Quantum bond vibrations in an acyclic C₁₂H₁₄ skeleton

In a Su–Schrieffer–Heeger model without Coulomb terms, 12 π electrons in all, each of spin ½, move on 12 carbon atoms, bonded along 1–2–3–4–5–6–7–8, 4–11–12, 5–9–10. The one-electron matrix h has −t on each of the 11 bonds, and each t is the coordinate of its own untruncated oscillator, with the potential (t − 1)²/κ and the quantum ω. In units of an unstrained bond's hopping, κ = 0.8 and ω = 0.1. Enclose the ground energy E, counted from the free oscillators' zero-point energy.

Bounds are rounded outwards (lower ones down, upper ones up), and both terms of a bond's energy are rounded so as to lower it. The tables' gaps come from the printed numbers.

At t = 1, det(x + h) = (x² − x − 1)(x² + x − 1)(x⁴ + 2x³ − 2x² − 3x + 1)(x⁴ − 2x³ − 2x² + 3x + 1). The occupied Hückel levels are −2.194, −1.618, −1.295, −1.194, −0.618, −0.295, which before rounding give −14.426. A Lewis structure that doubles 1–2, 3–4, 5–6, 7–8, 9–10, 11–12, at t = 1.8, gives E ≤ −6·2.8 = −16.8.

At any geometry the electrons' energy is at least −tr|X|, with X = h − μ, and tr|X| ≤ tr(A + XA⁻¹X)/2 for every matrix A > 0. That is quadratic in the t's, so H lies above a set of softened harmonic oscillators. For μ = 0 and a diagonal A, each atom adds −A/2. A bond gains −ct², with c the mean of 1/A on its two atoms, and its ground energy is −c/(1 − κc) + (ω/2)(√(1 − κc) − 1).
A = 2.2, as in McClelland's bound, gives E ≥ −12·1.1 − 11(0.7143 + 0.0102) = −21.1695. Better, take A = 1.7 on the four atoms with one bond, 2.3 on the six atoms with two bonds and 2.6 on the two atoms with three bonds:
four bonds of type 1–2: c = 200/391, 1 − κc = 231/391, energy −0.8659 − 0.0116
two bonds of type 2–2: c = 10/23, 1 − κc = 15/23, energy −0.6667 − 0.0097
four bonds of type 2–3: c = 245/598, 1 − κc = 201/299, energy −0.6095 − 0.0091
one bond of type 3–3: c = 5/13, 1 − κc = 9/13, energy −0.5556 − 0.0084
So E ≥ −(4·1.7 + 6·2.3 + 2·2.6)/2 − 4·0.8775 − 2·0.6764 − 4·0.6186 − 1·0.564 = −20.8012.

From above, relaxing the bonds to t = 1 + κp, with p the bond order, moves the levels to −3.17, −2.48, −2.03, −1.94, −1.19, −0.67, at an elastic cost of 4.314. From the unrounded levels, that determinant gives E ≤ −18.630, and mixing in states with one phonon and one electron–hole pair gives E ≤ −18.661 (20 ms). The unrounded levels' HOMO–LUMO gap goes from 0.590 to 1.342. The tables give upper minus lower bound relative to the upper bound's gain over Hückel, here 4.235. The choice A = |X|, with μ at the Fermi level, makes the inequality exact at one geometry. At the relaxed one its diagonal is 1.58, 2.11, 1.85, 2.23, 2.23, 1.85, 2.11, 1.58, 2.08, 1.63, 2.08, 1.63. The first two rows are worked above, and each later bound is a separate certificate with a full matrix A.
A | E ≥ | gap
a number | −21.1695 | 59%
by number of bonds | −20.8012 | 51%
|X| with every t ≈ 1.52 | −22.609 | 93%
|X| at the relaxed geometry | −18.806 | 3.4%
optimized (7 ms) | −18.804 | 3.4%

At the relaxed geometry the comparison potential touches the true one and is convex, so for classical nuclei that geometry is the global minimum (to 10⁻⁶ in energy). The optimized A leaves frequencies of 0.53, 0.55, 0.60, 0.62, 0.65, 0.68, 0.75, 0.79, 0.79, 0.80, 0.82 times ω. Against the determinant it loses 0.174, 1.2% of that in the potential's minimum and 98.8% in zero-point energy, while the phonon admixture gains 0.031. Uncertified:
bonds | Hückel p | relaxed t | mean t in the lower bound
1–2, 7–8 | 0.85 | 1.73 | 1.72
2–3, 6–7 | 0.51 | 1.32 | 1.33
3–4, 5–6 | 0.70 | 1.64 | 1.62
4–5 | 0.43 | 1.29 | 1.30
4–11, 5–9 | 0.44 | 1.28 | 1.28
9–10, 11–12 | 0.89 | 1.75 | 1.74

one change | range of relaxed t | E ≥, relaxed A | E ≥, optimized A | E ≤ | gap
ω = 0.03 | as above | −18.684 | −18.683 | −18.640 | 1.0%
ω = 0.3 | as above | −19.157 | −19.138 | −18.717 | 9.8%
ω = 0.5 | as above | −19.507 | −19.458 | −18.765 | 16%
ω = 1 | as above | −20.382 | −20.210 | −18.865 | 30%
κ = 0.1 | 1.04 to 1.09 | −14.970 | −14.970 | −14.945 | 4.8%
κ = 0.2 | 1.08 to 1.18 | −15.515 | −15.514 | −15.467 | 4.5%
κ = 0.3 | 1.12 to 1.27 | −16.060 | −16.059 | −15.991 | 4.3%
κ = 1.2 | 1.37 to 2.14 | −21.033 | −21.031 | −20.849 | 2.8%
κ = 1.5 | 1.43 to 2.43 | −22.722 | −22.720 | −22.515 | 2.5%